Order of two Bloch levels at K in a hexagonal lattice with space group P3̄m1

A particle in the infinite continuum has H = −∇² + V, with

V = 0.3 C₁ + 0.2 C₂ − 0.2 C₃
C₁ = cos x + cos y + cos(x − y)
C₂ = cos z
C₃ = cos(x + z) + cos(y − z) + cos(x − y − z)

The coordinates are the phases bᵢ·r of the cell's reciprocal basis, so ∇² = ∂x² + ∂x∂y + ∂y² + 1.5∂z², with energies in units of ħ²b₁²/2m. Reciprocal vectors G = (h, j, l) have integer entries, and |G|² = h² + hj + j² + 1.5l².

At Bloch vectors ±k, with k = (1/3, 1/3, 0), sector A is even under (x, y, z) → (y, x, −z), and odd under (−x + y, y, z). Sector B is even under (x, x − y, z), and odd under (−x, −x + y, −z). Bound their lowest levels, E_A and E_B, and Δ = E_B − E_A.

Bounds are rounded outwards (lower ones down, upper ones up). Percentages, and bounds on Δ for this V, come from the printed numbers.

Term by term V ≥ −(0.3×3 + 0.2×1 + 0.2×3) = −1.7, and subdividing the cell proves V ≥ v = −1.18.

Sector A has symmetrized waves of kinetic energy 1/3, 4/3, 11/6, …, of which nine are needed.

function | kinetic energy t | mean square
f₁ = sin(2x/3 − y/3) − sin(x/3 − 2y/3) − sin(x/3 + y/3) | 1/3 | 3/2
f₂ = sin(4x/3 − 2y/3) − sin(2x/3 − 4y/3) − sin(2x/3 + 2y/3) | 4/3 | 3/2
f₃ = [sin(2x/3 − y/3) − sin(x/3 − 2y/3) − sin(x/3 + y/3)] cos z | 11/6 | 3/4
f₄ = sin(5x/3 − 4y/3) + sin(5x/3 − y/3) − sin(4x/3 − 5y/3) − sin(4x/3 + y/3) − sin(x/3 − 5y/3) − sin(x/3 + 4y/3) | 7/3 | 3
f₅ = [sin(4x/3 − 2y/3) − sin(2x/3 − 4y/3) − sin(2x/3 + 2y/3)] cos z | 17/6 | 3/4
f₆ = sin(5x/3 − 4y/3 − z) + sin(5x/3 − y/3 + z) − sin(4x/3 − 5y/3 − z) − sin(4x/3 + y/3 + z) − sin(x/3 − 5y/3 + z) − sin(x/3 + 4y/3 − z) | 23/6 | 3
f₇ = sin(5x/3 − 4y/3 + z) + sin(5x/3 − y/3 − z) − sin(4x/3 − 5y/3 + z) − sin(4x/3 + y/3 − z) − sin(x/3 − 5y/3 − z) − sin(x/3 + 4y/3 + z) | 23/6 | 3
f₈ = sin(7x/3 − 5y/3) + sin(7x/3 − 2y/3) − sin(5x/3 − 7y/3) − sin(5x/3 + 2y/3) − sin(2x/3 − 7y/3) − sin(2x/3 + 5y/3) | 13/3 | 3
f₉ = sin(7x/3 − 5y/3 − z) + sin(7x/3 − 2y/3 + z) − sin(5x/3 − 7y/3 − z) − sin(5x/3 + 2y/3 + z) − sin(2x/3 − 7y/3 + z) − sin(2x/3 + 5y/3 − z) | 35/6 | 3

C₁f₁ = f₁ − f₂ + (1/2) f₄
C₂f₁ = f₃
C₃f₁ = f₃ − f₅ + (1/2) f₆
Vf₁ = 0.3 f₁ − 0.3 f₂ + 0.15 f₄ + 0.2 f₅ − 0.1 f₆
C₁f₂ = −f₁ − (1/2) f₄ + (1/2) f₈
C₂f₂ = f₅
C₃f₂ = −f₃ − (1/2) f₇ + (1/2) f₉
Vf₂ = −0.3 f₁ + 0.2 f₃ − 0.15 f₄ + 0.2 f₅ + 0.1 f₇ + 0.15 f₈ − 0.1 f₉

So f₁ has energy θ = 1/3 + 0.3 = 19/30, and squared couplings (after normalization) w₂ = 0.3² = 0.09, w₄ = 0.15²×2 = 0.045, w₅ = 0.2²/2 = 0.02 and w₆ = 0.1²×2 = 0.02. Orthogonal to f₁ and f₂, H ≥ t + v ≥ 11/6 − 1.18 = 49/75. So E = 0.449 is a lower bound if the Schur complement of H − E on f₁ and f₂ is nonnegative. Each other function lowers that by at most the product of its couplings over t + v − E, which leaves 3/2 × [[a, b], [b, c]], with
a = 553/3000 − 0.045/(2113/3000) − 0.02/(3613/3000) − 0.02/(6613/3000) ≥ 0.0947
c = 2653/3000 − 0.02/(613/3000) − 0.045/(2113/3000) − 0.02/(3613/3000) − 0.02/(6613/3000) − 0.045/(8113/3000) − 0.02/(12613/3000) ≥ 0.6754
|b| = |−0.3 + 0.045/(2113/3000) − 0.02/(3613/3000)| ≤ 0.2528
As a > 0 and ac ≥ b², E_A ≥ 0.449. From above, f₁ + u f₂ has energy (19/30 − 0.6 u + (4/3) u²)/(1 + u²), and u = 0.37 gives E_A ≤ 0.523.

Sector B starts at t = 1/3, 4/3, 11/6, …, of which 17 are needed.

function | t | mean square
g₁ = sin(2x/3 − y/3) + sin(x/3 + y/3) | 1/3 | 1
g₂ = sin(4x/3 − 2y/3) + sin(2x/3 + 2y/3) | 4/3 | 1
g₃ = sin(2x/3 − y/3 + z) + sin(x/3 + y/3 + z) | 11/6 | 1
g₄ = sin(2x/3 − y/3 − z) + sin(x/3 + y/3 − z) | 11/6 | 1
g₅ = cos(x/3 − 2y/3) sin z | 11/6 | 1/4
g₆ = sin(5x/3 − y/3) + sin(4x/3 + y/3) | 7/3 | 1
g₇ = sin(5x/3 − 4y/3) + sin(x/3 + 4y/3) | 7/3 | 1
g₈ = sin(4x/3 − 2y/3 + z) + sin(2x/3 + 2y/3 + z) | 17/6 | 1
g₉ = sin(4x/3 − 2y/3 − z) + sin(2x/3 + 2y/3 − z) | 17/6 | 1
g₁₀ = cos(2x/3 − 4y/3) sin z | 17/6 | 1/4
g₁₁ = sin(5x/3 − y/3 + z) + sin(4x/3 + y/3 + z) | 23/6 | 1
g₁₂ = sin(5x/3 − 4y/3 + z) + sin(x/3 + 4y/3 + z) | 23/6 | 1
g₁₃ = sin(5x/3 − 4y/3 − z) + sin(x/3 + 4y/3 − z) | 23/6 | 1
g₁₄ = sin(2x/3 − y/3 + 2z) + sin(x/3 + y/3 + 2z) | 19/3 | 1
g₁₅ = cos(x/3 − 2y/3) sin 2z | 19/3 | 1/4
g₁₆ = cos(2x/3 − 4y/3) sin 2z | 22/3 | 1/4
g₁₇ = sin(5x/3 − y/3 + 2z) + sin(4x/3 + y/3 + 2z) | 25/3 | 1

C₁g₁ = −(1/2) g₁ + (1/2) g₂ + (1/2) g₆ + (1/2) g₇
C₂g₁ = (1/2) g₃ + (1/2) g₄
C₃g₁ = −(1/2) g₃ + g₅ + (1/2) g₉ + g₁₀ + (1/2) g₁₁ + (1/2) g₁₃
Vg₁ = −0.15 g₁ + 0.15 g₂ + 0.2 g₃ + 0.1 g₄ − 0.2 g₅ + 0.15 g₆ + 0.15 g₇ − 0.1 g₉ − 0.2 g₁₀ − 0.1 g₁₁ − 0.1 g₁₃
C₁g₃ = −(1/2) g₄ + g₅ + (1/2) g₈ + g₁₀ + (1/2) g₁₁ + (1/2) g₁₂
C₂g₃ = (1/2) g₁ + (1/2) g₁₄
C₃g₃ = −(1/2) g₁ + (1/2) g₂ + (1/2) g₇ + g₁₅ + g₁₆ + (1/2) g₁₇
Vg₃ = 0.2 g₁ − 0.1 g₂ − 0.15 g₄ + 0.3 g₅ − 0.1 g₇ + 0.15 g₈ + 0.3 g₁₀ + 0.15 g₁₁ + 0.15 g₁₂ + 0.1 g₁₄ − 0.2 g₁₅ − 0.2 g₁₆ − 0.1 g₁₇

Here θ = 1/3 − 0.15 = 11/60, and w₂ = 0.15² = 0.0225, w₃ = 0.2² = 0.04, w₄ = 0.1² = 0.01, w₅ = 0.2²/4 = 0.01, w₆ = 0.15² = 0.0225, w₇ = 0.15² = 0.0225, w₉ = 0.1² = 0.01, w₁₀ = 0.2²/4 = 0.01, w₁₁ = 0.1² = 0.01 and w₁₃ = 0.1² = 0.01. Keeping g₁ and g₃, with E = −0.068 below 4/3 − 1.18:
a = 377/1500 − 0.0225/(83/375) − 0.02/(541/750) − 0.045/(458/375) − 0.02/(1291/750) − 0.02/(2041/750) ≥ 0.0661
c = 713/375 − 0.01/(83/375) − 0.045/(541/750) − 0.01/(458/375) − 0.045/(1291/750) − 0.045/(2041/750) − 0.02/(1958/375) − 0.01/(2333/375) − 0.01/(2708/375) ≥ 1.736
|b| = |0.2 + 0.015/(83/375) + 0.03/(541/750) + 0.015/(458/375) + 0.015/(1291/750) + 0.015/(2041/750)| ≤ 0.3359
As a > 0 and ac ≥ b², E_B ≥ −0.068. From above, g₁ + u g₃ has energy (11/60 + 0.4 u + (11/6) u²)/(1 + u²), and u = −0.12 gives E_B ≤ 0.160.

So far −0.591 ≤ Δ ≤ −0.289, which already puts B lower. Now let P project on a sector's n functions of least kinetic energy, listed above or not. Ritz's upper bound ignores the rest. Schur's lower bound keeps the couplings to them, but lowers V to −1.18 among them. Aronszajn's lowers W = V + 1.18 ≥ 0 to WP(PWP)⁻¹PW, and also bounds the second level, which Temple's inequality needs.

sector | n | Ritz (upper) | Schur | Aronszajn | Temple | (upper − best lower)/splitting | time
A | 1 | 0.64 | −0.01 | 0.05 | −8.12 | 145% | 4 ms
A | 3 | 0.521 | 0.451 | 0.458 | 0.361 | 16% | 3 ms
A | 7 | 0.4911 | 0.4862 | 0.4865 | 0.4734 | 1.1% | 4 ms
A | 17 | 0.487760 | 0.487683 | 0.487684 | 0.487101 | 0.019% | 5 ms
A | 38 | 0.48769281 | 0.48769256 | 0.48769257 | 0.48768890 | 5.9×10⁻⁵% | 7 ms
B | 1 | 0.19 | −0.07 | −0.03 | −2.91 | 54% | 5 ms
B | 5 | 0.122 | 0.051 | 0.058 | 0.004 | 16% | 5 ms
B | 11 | 0.092 | 0.077 | 0.078 | 0.058 | 3.4% | 5 ms
B | 27 | 0.08217 | 0.08157 | 0.08159 | 0.07918 | 0.14% | 6 ms
B | 67 | 0.0816607 | 0.0816567 | 0.0816567 | 0.0816223 | 0.00099% | 13 ms

Hence −0.40603611 ≤ Δ ≤ −0.40603187, and B is lower. Among all the levels at this k (uncertified), E_A is band 3 and E_B is shared by bands 1 and 2.

First-order perturbation theory gives Δ = −0.45. Second order gives 19/30 − 0.09/1 − 0.045/2 − 0.02/2.5 − 0.02/3.5 ≈ 0.50712 for A, which is provably too high, by about 4.8% of |Δ|. For B it gives 11/60 − 0.0225/1 − 0.06/1.5 − 0.045/2 − 0.02/2.5 − 0.02/3.5 ≈ 0.08462, which is provably too high, by about 0.73% of |Δ|.

By Hellmann–Feynman, ⟨C⟩ is a level's slope in that term's amplitude. The means in the converged states are uncertified, and the last column is proved.

term | mean in f₁ | in state A | in g₁ | in state B | Δ without the term
C₁ | 1 | 0.15 | −1/2 | −0.75 | [−0.0395, −0.0394]
C₂ | 0 | −0.11 | 0 | −0.22 | [−0.384, −0.383]
C₃ | 0 | 0.14 | 0 | 0.42 | [−0.366, −0.365]